Six strictly correlated electrons in a harmonic wire

On a continuous line, ρ is the density of oscillator levels of unit length, occupied by 2 in n = 0, 1 in n = 1, 1 in n = 2 and 2 in n = 4. Pairs at distance d repel with w = 1/d. V is the least mean repulsion of any plan, a joint distribution of the six positions with density ρ.

Bounds on the repulsion are rounded outwards (lower ones down, upper ones up). Gaps come from the printed numbers.

Let N(x) be the mean number to the left of x. For falling, convex w, Seidl's plan is optimal (Colombo, De Pascale and Di Marino): draw t uniformly from (0, 1), and put the electrons where N(x) = t, t + 1, t + 2, t + 3, t + 4 and t + 5. It keeps the count in every interval as steady as whole numbers allow. Here the electrons' territories meet at x = −1.55, −0.71, 0.00, 0.71 and 1.55.

To bound its energy, cut t into K equal slices. Since w is convex, a pair's mean repulsion in a slice is at least w at its mean distance (Jensen), and at most the chord of w there, drawn across all distances that the positions' ranges allow (w at the least, if they are unbounded). For K = 5, with the chords from unrounded positions:
t | ranges of the positions | mean positions | repulsion ≥ | ≤
0 to 0.2 | −∞ to −2.72, −1.55 to −1.33, −0.71 to −0.53, 0.00 to 0.11, 0.71 to 0.87, 1.55 to 1.87 | −3.004, −1.436, −0.618, 0.055, 0.792, 1.706 | 10.20 | 10.92
0.2 to 0.4 | −2.72 to −2.42, −1.33 to −1.17, −0.53 to −0.36, 0.11 to 0.23, 0.87 to 1.02, 1.87 to 2.17 | −2.5597, −1.2493, −0.4443, 0.1684, 0.9485, 2.0241 | 10.31 | 10.61
0.4 to 0.6 | −2.42 to −2.17, −1.17 to −1.02, −0.36 to −0.23, 0.23 to 0.36, 1.02 to 1.17, 2.17 to 2.42 | −2.2931, −1.0956, −0.2948, 0.2948, 1.0956, 2.2931 | 10.34 | 10.60
0.6 to 0.8 | −2.17 to −1.87, −1.02 to −0.87, −0.23 to −0.11, 0.36 to 0.53, 1.17 to 1.33, 2.42 to 2.72 | −2.0241, −0.9485, −0.1684, 0.4443, 1.2493, 2.5597 | 10.31 | 10.61
0.8 to 1 | −1.87 to −1.55, −0.87 to −0.71, −0.11 to 0.00, 0.53 to 0.71, 1.33 to 1.55, 2.72 to ∞ | −1.706, −0.792, −0.055, 0.618, 1.436, 3.004 | 10.20 | 10.92

Averaging over the slices, with the last upper bound standing for V in gap/V:
K | V ≥ | V ≤ | gap/V | time
1 | 10.1 | no bound | – | 0.03 s
2 | 10.2 | 13.4 | 31% | 0.05 s
5 | 10.272 | 10.732 | 4.5% | 0.1 s
20 | 10.284 | 10.322 | 0.37% | 0.4 s
100 | 10.28603 | 10.28891 | 0.028% | 2 s
500 | 10.28614 | 10.28648 | 0.0033% | 12 s

The dual certificate is the Kantorovich potential u, whose slope at x is the leftward force from the other electrons when one is at x. With u(−∞) = 0, uncertified and from unrounded positions:
x | ρ | N(x) | the others | u′ | u
−3 | 0.29 | 0.081 | −1.5, −0.6, 0.0, 0.8, 1.7 | 0.82 | 1.93
−2.5 | 0.73 | 0.340 | −1.2, −0.4, 0.2, 1.0, 2.1 | 1.10 | 2.42
−2 | 0.67 | 0.718 | −0.9, −0.2, 0.5, 1.3, 2.6 | 1.48 | 3.05
−1.5 | 0.82 | 1.041 | −3.2, −0.7, 0.0, 0.7, 1.6 | 1.83 | 3.96
−1 | 1.4 | 1.631 | −2.1, −0.2, 0.4, 1.2, 2.5 | 1.62 | 4.83
−0.5 | 1.2 | 2.233 | −2.7, −1.3, 0.1, 0.9, 1.9 | 1.45 | 5.52
0.5 | 1.2 | 3.767 | −1.9, −0.9, −0.1, 1.3, 2.7 | −1.45 | 5.52
1 | 1.4 | 4.369 | −2.5, −1.2, −0.4, 0.2, 2.1 | −1.62 | 4.83
1.5 | 0.82 | 4.959 | −1.6, −0.7, 0.0, 0.7, 3.2 | −1.83 | 3.96
2 | 0.67 | 5.282 | −2.6, −1.3, −0.5, 0.2, 0.9 | −1.48 | 3.05
2.5 | 0.73 | 5.660 | −2.1, −1.0, −0.2, 0.4, 1.2 | −1.10 | 2.42
3 | 0.29 | 5.919 | −1.7, −0.8, 0.0, 0.6, 1.5 | −0.82 | 1.93